A band-filling lower bound for the infinite-U Hubbard model on the square lattice of columnar dimers at n = 1/2

Spin-½ electrons move on an infinite two-dimensional lattice with sites A and B in each cell, and the operators c are projected so that no site is doubly occupied. Each cell's bonds, with the far end's cell offset in brackets, are of three types:
  α (dimers): A–B, with t = 1
  β (between dimers): B–A(1,0), with t = 0.3
  γ (between dimers): A–A(0,1), B–B(0,1), with t = 0.3
Each site has four bonds.

  H = −Σ_bonds t T_ij,

with T_ij = Σ_σ (c†_iσ c_jσ + h.c.) and n_i = n_i↑ + n_i↓. There are n = 1/2 electrons per site, or 1 per cell, and e is the ground-state energy per site. How well does Pauli's principle for the projected operators bound e?

Bounds are rounded outwards (lower ones down, upper ones up), and a tiny safety margin can shift even round values. Gaps and percentages come from the printed numbers.

All sites are equivalent, so a ground state averaged over lattice symmetries and spin rotations has ⟨n_iσ⟩ = 1/4. The projected operators obey {c_iσ, c†_jσ} = δ_ij (1 − n_i,−σ), so a level ε of the hopping matrix holds at most 3/4 of an electron of each spin. For any μ,
  e ≥ 0.5μ + 2 avg f(ε), with f = min(0, τ) and τ = (3/4)(ε − μ),
where avg is the mean over the levels.

At wave vector k the levels solve ε² + (1.2 cos k₂)ε − 0.91 − 0.6 cos k₁ + 0.18 cos 2k₂ = 0. Let w sum the products of t over the walks of j steps from A to each site. By j:
    1: 1 on B; 0.3 on B(−1,0), A(0,−1), A(0,1). Σw² = 1.27.
    2: 1.27 on A; 0.6 on B(0,−1), B(0,1); 0.3 on A(−1,0), A(1,0); 0.18 on B(−1,−1), B(−1,1); 0.09 on A(0,−2), A(0,2). Σw² = 2.5939.
    3: 1.72 on B; 1.062 on A(0,−1), A(0,1); 0.789 on B(−1,0); 0.3 on B(1,0); 0.27 on A(−1,−1), A(−1,1), B(0,−2), B(0,2), A(1,−1), A(1,1); 0.09 on B(−2,0); 0.081 on B(−1,−2), B(−1,2); 0.027 on A(0,−3), A(0,3). Σw² = 6.386689.
    4: 2.5939 on A; 1.74 on B(0,−1), B(0,1); 0.978 on A(−1,0), A(1,0); 0.8496 on B(−1,−1), B(−1,1); 0.621 on A(0,−2), A(0,2); 0.36 on B(1,−1), B(1,1); 0.162 on 4 sites; 0.108 on 4 sites; 0.09 on A(−2,0), A(2,0); 0.0324 on B(−1,−3), B(−1,3); 0.0081 on A(0,−4), A(0,4). Σw² ≈ 17.341.
    5: 3.9313 on B; 2.95935 on A(0,−1), A(0,1); 2.26593 on B(−1,0); 1.224 on 6 sites; 1.221 on B(1,0); 0.6129 on B(−1,−2), B(−1,2); 0.4482 on B(−2,0); 0.30645 on A(0,−3), A(0,3); 0.27 on B(1,−2), B(1,2); 0.135 on 4 sites; 0.09 on B(2,0); 0.081 on 6 sites; 0.0405 on B(0,−4), B(0,4); 0.027 on B(−3,0); 0.01215 on B(−1,−4), B(−1,4); 0.00243 on A(0,−5), A(0,5). Σw² ≈ 49.995.
The moment M_j = avg ε^j is (−1)^j w at the start, and M_2j = Σw². So M_2 = 1.27, M_4 = 2.5939, M_6 = 6.386689 and M_8 ≈ 17.341, and odd ones vanish. Numbers marked ≈ are rounded from exact fractions, which the later steps use.

A site's |t| add up to 1.9, so x = ε/1.9 lies in [−1, 1], and any polynomial p(x) ≤ f there gives a bound. It suffices that p ≤ 0 and p ≤ τ, which exact root isolation confirms. The mean of x^j is M_j/1.9^j, shown rounded where it is long.
  μ = −0.4: τ = 0.75ε + 0.3, p = −0.566x² + 0.474x − 0.1, and −0.2 + 2(−0.1 − 0.566 × 127/361) gives e ≥ −0.7983.
  μ = −0.9: τ = 0.75ε + 0.675, p = −0.257x⁴ + 0.43x³ − 0.205x² + 0.021x − 0.001, and −0.45 + 2(−0.001 − 0.205 × 127/361 − 0.257 × 0.19904) gives e ≥ −0.6986.
  μ = −0.8: τ = 0.75ε + 0.6, p = 0.517x⁶ − 0.392x⁵ − 0.783x⁴ + 0.836x³ − 0.146x² − 0.032x − 0.002, and −0.4 + 2(−0.002 − 0.146 × 127/361 − 0.783 × 0.19904 + 0.517 × 0.13575) gives e ≥ −0.6781.
For the last, with each entry rounded from its exact value:
ε | τ | f | p
−1.9 | −0.825 | −0.825 | −0.826
−1.425 | −0.469 | −0.469 | −0.476
−0.95 | −0.113 | −0.113 | −0.156
−0.475 | 0.244 | 0 | −0.019
0 | 0.600 | 0 | −0.002
0.475 | 0.956 | 0 | −0.009
0.95 | 1.313 | 0 | −0.003
1.425 | 1.669 | 0 | −0.004
1.9 | 2.025 | 0 | −0.002

Upper bounds come from trial states. Uncorrelated sites, filled at random, have energy 0. A Fermi sea with one fixed spin direction on each site (a net spin of 0.25 per site) gives e ≤ −0.5113. Separate strips holding 5/6 of the bonds, in matrix-product states of bond dimension 120, give e ≤ −0.5334. A gap is the distance from a lower bound to −0.5334, relative to the energy 0.5334 gained over the uncorrelated sites.

Higher degrees use longer walks:
highest degree allowed | μ | lower bound | gap | seconds
2 | −0.4 | −0.7983 | 50% | 0.1
4 | −0.9 | −0.6986 | 31% | 0.1
6 | −0.8 | −0.6781 | 27% | 0.1
8 | −0.75 | −0.6663 | 25% | 0.2
12 | −0.79 | −0.6567 | 23% | 0.2
16 | −0.75 | −0.6526 | 22% | 0.3
24 | −0.75 | −0.6492 | 22% | 0.5

Without the projection, the degree-24 bound on the free band is −0.7177, a gap of 35%. The table's last row closes 37% of that.

Anderson's bound instead spreads one cell of H − μN over equivalent terms of an operator h on the sites A00 B00 A01 B01 B02 A11, numbered from 1, and takes its lowest level over all particle numbers. Sites are named by position, so B10 is site B of cell (1,0). The best weights, at μ = 0.02, round to
  h = −0.15 T_12 − 0.85 T_34 − 0.3 T_46 − 0.14 T_13 − 0.27 T_24 − 0.19 T_45 + 0.01 n_1 − 0.01 n_2 − 0.01 n_4 − 0.01 n_5 − 0.02 n_6.
With 0, 1, 2, … electrons the lowest levels are about 0.00, −0.98, −1.195, −1.211, −1.194, −1.01, −0.04. The proved minimum gives e ≥ [−1.2112 + 0.02]/2 = −0.5956.
Below, n varies, and new upper bounds are from mean-field states.
n | no projection | degree 24 | cluster | upper bound
1/8 | −0.2213 | −0.2202 | −0.2376 | −0.2044
1/4 | −0.4111 | −0.4031 | −0.4300 | −0.3571
1/2 | −0.7177 | −0.6492 | −0.5956 | −0.5334
3/4 | −0.9241 | −0.5966 | −0.4188 | −0.3571
7/8 | −0.9917 | −0.3701 | −0.2376 | −0.2044
The cluster beats the degree-24 bound at n = 1/2, 3/4 and 7/8.

Result: −0.5956 ≤ e ≤ −0.5334, a gap of 12%. The lower bound comes from the cluster, as worked above. The best mean-field energy found, −0.5113, is too high by 0.0221 to 0.0843.